Ground state of a quantum tree with seven Dirichlet ends

The wires are AB, AC, AD, CE, DF, FG, FH, FI, IJ, CO, DO, EO, EO, IO, JO, JO of length 1. On each, the Hamiltonian is −d²/dx². At an end marked O, ψ = 0. At the vertices A to J, ψ is continuous and its outgoing slopes add up to zero. Bound the lowest level λ₁.

Bounds are rounded outwards (lower ones down, upper ones up), and the tabulated energies are rounded up. Gaps come from the printed bounds.

The total length is 16, and cutting AB, FG or FH would isolate a part from O, so rearrangement onto an interval with one free end gives λ₁ ≥ π²/1024 ≥ 0.00963.

The torsion function w solves −w″ = 1. Its vertex values, named after the vertices, obey Σ(own − neighbour's)/ℓ = Σℓ/2, summed over a vertex's wires, of lengths ℓ:

6A − 2B − 2C − 2D = 3
−2A + 2B = 1
−2A + 6C − 2E = 3
−2A + 6D − 2F = 3
−2C + 6E = 3
−D + 4F − G − H − I = 2
−2F + 2G = 1
−2F + 2H = 1
−2F + 6I − 2J = 3
−2I + 6J = 3

So (A, B, C, D, E, F, G, H, I, J) = (2156, 2455, 1257, 1859, 718, 2524, 2823, 2823, 1395, 764)/598.

wire | ℓ | w, with x from the first end | maximum | ∫w | ∫w²
AB | 1 | 1078/299 + x − x²/2 | 4.105 at B | 3.939 | 15.54
AC | 1 | 1078/299 − 300x/299 − x²/2 | 3.605 at A | 2.937 | 8.82
AD | 1 | 1078/299 + x/299 − x²/2 | 3.605 at x = 1/299 | 3.440 | 11.86
CE | 1 | 1257/598 − 120x/299 − x²/2 | 2.102 at C | 1.735 | 3.08
DF | 1 | 143/46 + 482x/299 − x²/2 | 4.221 at F | 3.748 | 14.15
FG | 1 | 1262/299 + x − x²/2 | 4.721 at G | 4.554 | 20.76
FH | 1 | 1262/299 + x − x²/2 | 4.721 at H | 4.554 | 20.76
FI | 1 | 1262/299 − 415x/299 − x²/2 | 4.221 at F | 3.360 | 11.59
IJ | 1 | 1395/598 − 166x/299 − x²/2 | 2.333 at I | 1.889 | 3.66
CO | 1 | 1257/598 − 479x/299 − x²/2 | 2.102 at C | 1.134 | 1.66
DO | 1 | 143/46 − 60x/23 − x²/2 | 143/46 at D | 1.638 | 3.49
EO | 1 | 359/299 − 419x/598 − x²/2 | 1.201 at E | 0.684 | 0.59
EO | 1 | 359/299 − 419x/598 − x²/2 | 1.201 at E | 0.684 | 0.59
IO | 1 | 1395/598 − 548x/299 − x²/2 | 2.333 at I | 1.250 | 2.02
JO | 1 | 382/299 − 465x/598 − x²/2 | 1.278 at J | 0.722 | 0.66
JO | 1 | 382/299 − 465x/598 − x²/2 | 1.278 at J | 0.722 | 0.66

For a positive function, the least value of −w″/w is a lower bound (Barta), so λ₁ ≥ 1/max w ≥ 0.2118. As a trial state, w gives λ₁ ≤ ∫w/∫w² ≈ 36.99/119.9, at most 0.3086.

A bound on λ₂ comes from the trace of the Green function. Between vertices it is the inverse R of the conductance matrix, and 299R has the lower triangle

A: 248
B: 248 547
C: 93 93 147
D: 104 104 39 169
E: 31 31 49 13 116
F: 64 64 24 104 8 248
G: 64 64 24 104 8 248 547
H: 64 64 24 104 8 248 248 547
I: 24 24 9 39 3 93 93 93 147
J: 8 8 3 13 1 31 31 31 49 116

Setting ψ = 0 at all vertices lowers no level, and reduces Σ1/λₙ by T = Σℓ(Rᵤᵤ + Rᵤᵥ + Rᵥᵥ)/3 = (1043 + 488 + 521 + 312 + 521 + 1043 + 1043 + 488 + 312 + 147 + 169 + 116 + 116 + 147 + 116 + 116)/897 = 6698/897. It leaves the lowest levels π² and π². So 1/λ₁ ≤ T + 1/π², or λ₁ ≥ 0.1321, and 1/λ₂ ≤ T + 2/π² − 1/0.3086, or λ₂ ≥ 0.225. That fails to clear 0.3086.

Grounding one more vertex (ψ = 0 there) gives a lowest level of at most λ₂. The new torsion function peaks at 3.790 for A, 4.240 for B, 4.378 for C, 73/26 for D, 4.638 for E, 3.016 for F, 3.553 for G, 3.553 for H, 3.724 for I and 127/29 for J. With D grounded it has A = 22/13, B = 57/26, C = 18/13, E = 25/26, F = 30/13, G = 73/26, H = 73/26, I = 21/13, J = 27/26 and peaks at G and at H, so Barta gives λ₂ ≥ 0.356.

With more digits, the energy of w is 36.989/119.87 ≈ 0.30858, and its variance is 16/119.87 − 0.30858² ≈ 0.03826. Temple's bound is 0.30858 − 0.03826/(0.356 − 0.30858), which leaves nothing. Each further step solves −v″ = w and replaces w by v. The table gives its energy and variance, and Temple's bound both with λ₂ ≥ 0.356 and with λ₂ ≥ 0.573, which an exact count of levels proves.

step | upper | variance | lower, with 0.356 | with 0.573 | smaller gap/upper | time so far
1 | 0.3086 | 0.03826 | no bound | 0.1638 | 47% | <1 ms
2 | 0.28987 | 0.000931 | 0.2757 | 0.2865 | 1.2% | 3 ms
3 | 0.28870 | 8.7×10⁻⁵ | 0.28740 | 0.28839 | 0.11% | 6 ms
4 | 0.2885111 | 1.74×10⁻⁵ | 0.288253 | 0.288449 | 0.022% | 8 ms